An electron in a hexagonal nanocrystal with 24 facets

In nm, the crystal is cut out by x ≤ 4, x − z ≤ 5, 2x − z ≤ 8 and 2x + z ≤ 9, with their images under rotations by 60° about z. Bound the lowest eigenvalue λ of the continuum −∇² with hard walls, and the confinement energy 38.1λ/m meV for an effective mass of m = 0.2 electron masses.

Bounds are rounded outwards (lower ones down, upper ones up). Gaps, percentages and energies in meV come from the printed bounds.

facet | copies | corners | area | distance from (0, 0, 1/2) | copies×area/distance
x = 4 | 6 | (4, −4√3/3, 0), (4, 4√3/3, 0), (4, 4√3/3, 1), (4, −4√3/3, 1) | 8√3/3 | 4 | 4√3
x − z = 5 | 6 | (0, 0, −5), (3, √3, −2), (3, −√3, −2) | 3√6 | 11√2/4 | 72√3/11
2x − z = 8 | 6 | (3, −√3, −2), (3, √3, −2), (4, 4√3/3, 0), (4, −4√3/3, 0) | 7√15/3 | 17√5/10 | 140√3/17
2x + z = 9 | 6 | (4, −4√3/3, 1), (4, 4√3/3, 1), (0, 0, 9) | 16√15/3 | 17√5/10 | 320√3/17

The volume is 64√3/3 + 33√3 + 119√3/3 + 272√3/3 = 554√3/3, and a ball of that volume has a lower level (Faber–Krahn), so λ ≥ 0.5483. A trial state that is constant on scaled copies of the surface gives λ ≤ π²Σ(area/distance)/(3×volume) ≈ π²×65.133/(3×319.85), at most 0.6700.

The section at height z has the area S = 50√3 + 20√3 z + 2√3 z² for −5 ≤ z ≤ −2, 32√3 + 8√3 z + √3 z²/2 for −2 ≤ z ≤ 0, 32√3 for 0 ≤ z ≤ 1 and 81√3/2 − 9√3 z + √3 z²/2 for 1 ≤ z ≤ 9. By Faber–Krahn in the plane it costs at least V = (2.4048255…)²π/S, so the lowest level of −f″ + Vf is a lower bound. With each slab's least V, integrate −f″ + Vf = 0.516f downwards from f(9) = 0:

down to z | largest S | V ≥ | −f′/f
8.5 | 0.2165 | 83.9 | 9.13
8 | 0.8660 | 20.9 | 4.55
7.5 | 1.949 | 9.32 | 3.03
7 | 3.464 | 5.24 | 2.26
6.5 | 5.413 | 3.35 | 1.78
6 | 7.794 | 2.33 | 1.45
5.5 | 10.61 | 1.71 | 1.20
5 | 13.86 | 1.31 | 1.01
4.5 | 17.54 | 1.03 | 0.845
4 | 21.65 | 0.839 | 0.710
3.5 | 26.20 | 0.693 | 0.591
3 | 31.18 | 0.582 | 0.482
2.5 | 36.59 | 0.496 | 0.380
2 | 42.44 | 0.428 | 0.282
1.5 | 48.71 | 0.372 | 0.183
1 | 55.43 | 0.327 | 0.079
0.5 | 55.43 | 0.327 | −0.016
0 | 55.43 | 0.327 | −0.113
−0.5 | 55.43 | 0.327 | −0.222
−1 | 48.71 | 0.372 | −0.332
−1.5 | 42.44 | 0.428 | −0.451
−2 | 36.59 | 0.496 | −0.596
−2.5 | 31.18 | 0.582 | −0.800
−3 | 21.65 | 0.839 | −1.05
−3.5 | 13.86 | 1.31 | −1.35
−4 | 7.794 | 2.33 | −1.35
−4.5 | 3.464 | 5.24 | 0.747
−5 | 0.8660 | 20.9 | 4.44

With no node, λ ≥ 0.516. Among states even under x → −x and y → −y, Liu's Crouzeix–Raviart bound (13044 faces) puts the first two levels above 0.543 and 0.953. Given the second, Lehmann–Goerisch turns each Ritz upper bound into a lower one, here with polynomials on 79 tetrahedra:

degree | functions | lower | upper | gap/upper | time
2 | 91 | 0.560 | 0.606 | 7.6% | 10 ms
3 | 322 | 0.5864 | 0.5879 | 0.26% | 30 ms
4 | 782 | 0.58712 | 0.58745 | 0.056% | 70 ms
6 | 2705 | 0.587310 | 0.587365 | 0.0094% | 0.4 s

With 0.587310 ≤ λ ≤ 0.587365, the energy is 111.882 to 111.894 meV, of which Faber–Krahn proves 93% and the slices 88%. The lowest level that is odd under x → −x lies in [1.2364, 1.2387], by the same method, so it is 123.64 to 124.09 meV higher.